Spin conditions in density-matrix bounds: Zn₂⁻, (5e, 8o)

The bond length is set to 2.68 Å. H is the Coulomb Hamiltonian of 5 electrons in the 8 natural orbitals of a ²Ag CASSCF/def2-SVP solution, with 28 inner orbitals (7 ag, 1 b₁g, 3 b₂g, 3 b₃g, 1 au, 7 b₁u, 3 b₂u, 3 b₃u) kept full. This finite model is defined by its integrals in double precision, and its lower bounds say nothing about the continuum.

Orbitals (D2h labels; main atomic weights):
1 (ag): σ; Zn 4s 98%
2 (b₁u): σ*; Zn 4s 87%, Zn 4p 10%
3 (ag): σ; Zn 4p 80%, non-valence 20%
4 (b₂u), 5 (b₃u): π; Zn 4p 100%
6 (b₂g), 7 (b₃g): π*; Zn 4p 100%
8 (b₁u): σ*; Zn 4p 88%, Zn 4s 11%

The determinant Φ with occupations |22100000⟩ and unpaired spins up lies at −3555.0335 hartree. E is H's lowest doublet eigenvalue, in millihartree (mEh) from there, and −E will be called the correlation energy. How much does each way of imposing the spin tighten the lower bound, and can the bounds order the doublet and the quartet of this H?

Energy bounds are rounded outwards (lower ones down, upper ones up). The gaps and percentages that follow come from the printed numbers.

⟨H⟩ is linear in the one- and two-electron density matrices (the moments), so its minimum under conditions that every state obeys is a lower bound, here certified in interval arithmetic. The minimizing moments are called the optimum. With annihilators a, occupations n = a†a and their total N, ⟨B†B⟩ ≥ 0 for any linear combination B of monomials aa (D), a†a† (Q) or a†a (G). For aaa (T1) or a†aa (T2), the three-electron terms cancel in ⟨B†B + BB†⟩ ≥ 0. T2′ is ⟨B†B + CC†⟩ ≥ 0, where C is of type a†aa and B adds single annihilators to it.

Full CI (132 ²Ag functions) gives a state Ψ with the leading weights |22100000⟩ 0.934, |11101100⟩ 0.014, |11110010⟩ 0.014, |02120000⟩ 0.0055, |02102000⟩ 0.0055, |20120000⟩ 0.0042 and occupations 1.937, 1.933, 1.001, 0.035, 0.035, 0.025, 0.025, 0.010. Ψ proves E ≤ −41.071 and is numerically exact, so a lower bound's gap to that is its own slack. The lowest quartet (⁴B₂g, led by |21101000⟩ 0.863, |12100100⟩ 0.093) is at most 94.422 and the lowest sextet (⁶Au, led by |11111000⟩ 0.922, |11100110⟩ 0.064) is at most 247.0.

With only ⟨X(N − 5)⟩ = 0, for X = 1 or a†a, every spin is admitted. ⟨X(S_z − 1/2)⟩ = 0 admits every S ≥ 1/2. ⟨S²⟩ = 3/4 can also be put on spin-averaged moments. One can also fix ⟨S²⟩ together with any S_z of the doublet. In the top component, S_z = 1/2, which is Ψ's and has 3 ↑ and 2 ↓ electrons, ⟨S₋S₊⟩ = 3/4 − 1/2×3/2 = 0, so ⟨XS₊⟩ = 0 as well.

Lower bounds on E, with gaps over the correlation energy:
imposed | moments | DQG | DQG+T1 | DQG+T1+T2′ | seconds | ⟨S²⟩ at DQG
no spin | 202 | −53.91 (31%) | −51.95 (26%) | −41.519 (1.1%) | 0.09/0.2/1 | 0.77
S², averaged | 202 | −53.88 (31%) | −51.94 (26%) | −41.503 (1.1%) | 0.1/0.2/1 | 0.75
S_z = 1/2 alone | 480 | −47.11 (15%) | −45.92 (12%) | −41.188 (0.28%) | 0.3/0.6/3.9 | 0.77
S², S_z = 1/2, S₊ | 480 | −46.62 (14%) | −45.59 (11%) | −41.167 (0.23%) | 0.3/0.6/3.9 | 0.75

The top component closes 57% of the averaged DQG gap. In a true doublet, the projection theorem gives that component's n↑, n↓ = n/2 ± 2/3 ⟨s·S⟩ for an orbital with occupation n and spin s. At the DQG optima (uncertified):
orbital | n↑, n↓ in Ψ | top component | averaged n | averaged ⟨s·S⟩ | implied n↑, n↓
1 | 0.971, 0.967 | 0.967, 0.961 | 1.914 | −0.001 | 0.956, 0.958
2 | 0.967, 0.965 | 0.963, 0.954 | 1.917 | 0.005 | 0.962, 0.955
3 | 0.996, 0.004 | 0.953, 0.009 | 0.929 | 0.709 | 0.937, −0.008
4 | 0.017, 0.017 | 0.039, 0.020 | 0.077 | 0.032 | 0.060, 0.017
5 | 0.017, 0.017 | 0.039, 0.020 | 0.077 | 0.032 | 0.060, 0.017
6 | 0.013, 0.013 | 0.014, 0.015 | 0.030 | −0.009 | 0.009, 0.021
7 | 0.013, 0.013 | 0.014, 0.015 | 0.030 | −0.009 | 0.009, 0.021
8 | 0.006, 0.004 | 0.010, 0.006 | 0.026 | −0.009 | 0.007, 0.019
No doublet has n₃↓ = −0.008.

With S_z = 1/2 alone, the DQG optimum breaks ⟨XS₊⟩ = 0 for X = a†₃↓a₃↑.
term of XS₊ | Ψ | that optimum
a†₁↑a†₃↓a₃↑a₁↓ | 0.000 | −0.001
a†₂↑a†₃↓a₃↑a₂↓ | −0.001 | 0.002
n₃↓ − n₃↑n₃↓ | 0.001 | 0.010
a†₃↓a†₄↑a₄↓a₃↑ | 0.000 | 0.004
a†₃↓a†₅↑a₅↓a₃↑ | 0.000 | 0.004
a†₃↓a†₆↑a₆↓a₃↑ | 0.000 | −0.002
a†₃↓a†₇↑a₇↓a₃↑ | 0.000 | −0.002
a†₃↓a†₈↑a₈↓a₃↑ | −0.001 | −0.001
sum | −0.001 (0 before rounding) | 0.014

Even in the top component, the DQG optimum violates T1, for example on orbitals 1 [σ], 2 [σ*], 3 [σ] and 7 [π*]. Take B₁ = a₇↑a₃↑a₂↑ and B₂ = a₇↑a₂↑a₁↑ (braces are anticommutators).
rounded mean of | Ψ | DQG
{B₁†, B₁} = n₂↑n₃↑n₇↑ + (1−n₂↑)(1−n₃↑)(1−n₇↑) = 1 − n₂↑ − n₃↑ − n₇↑ + n₂↑n₃↑ + n₂↑n₇↑ + n₃↑n₇↑ | 0.0041 | 0.0055
{B₂†, B₂} = n₁↑n₂↑n₇↑ + (1−n₁↑)(1−n₂↑)(1−n₇↑) | 0.0012 | −0.0003
{B₁†, B₂} = −[n₂↑n₇↑ − (1−n₂↑)(1−n₇↑)]a†₃↑a₁↑ = (1 − n₂↑ − n₇↑)a†₃↑a₁↑ | 0.0015 | 0.0042
The last column's −0.0003 for B₂ is already impossible, and the cross term makes it worse. For B = B₁ − B₂, ⟨B†B + BB†⟩ = 0.0055 − 0.0003 − 2×0.0042 = −0.0032, against 0.0023 in Ψ. Alone, this 2×2 block gains next to nothing.

There too, the DQG optimum violates T2, for example on orbitals 1, 3 [σ]. For B = a†₁↑a₃↑a₁↓, {B†, B} = (1−n₁↑)n₁↓n₃↑ + n₁↑(1−n₁↓)(1−n₃↑) = n₁↑ − n₁↑n₁↓ − n₁↑n₃↑ + n₁↓n₃↑ has the mean 0.015 in Ψ, but −0.003 in that optimum. Alone, this inequality gains next to nothing.

With averaged moments, the DQG optimum violates T2, for example on orbitals 3 [σ] and 8 [σ*]. For B = a†₈↓a₈↑a₃↑, {B†, B} = n₃↑n₈↑(1−n₈↓) + (1−n₃↑)(1−n₈↑)n₈↓ = n₈↓ + n₃↑n₈↑ − n₃↑n₈↓ − n₈↑n₈↓ has the mean 0.002 in the averaged Ψ, but −0.005 in that optimum.

The quartet is bounded with averaged moments and ⟨S²⟩ = 15/4. With the top component's bounds and the two trial energies, that encloses its height above the doublet.
conditions | quartet ≥ | at least | at most
DQG | 41.7 | 41.7 − (−41.071) = 82.771 | 94.422 − (−46.62) = 141.042
DQG+T1 | 45.8 | 45.8 − (−41.071) = 86.871 | 94.422 − (−45.59) = 140.012
DQG+T1+T2′ | 57.7 | 57.7 − (−41.071) = 98.771 | 94.422 − (−41.167) = 135.589
DQG proves that the doublet is the lower of the two in these orbitals, and the last rung pins the splitting to a width of 36.818, or 27% of the trial energies' difference.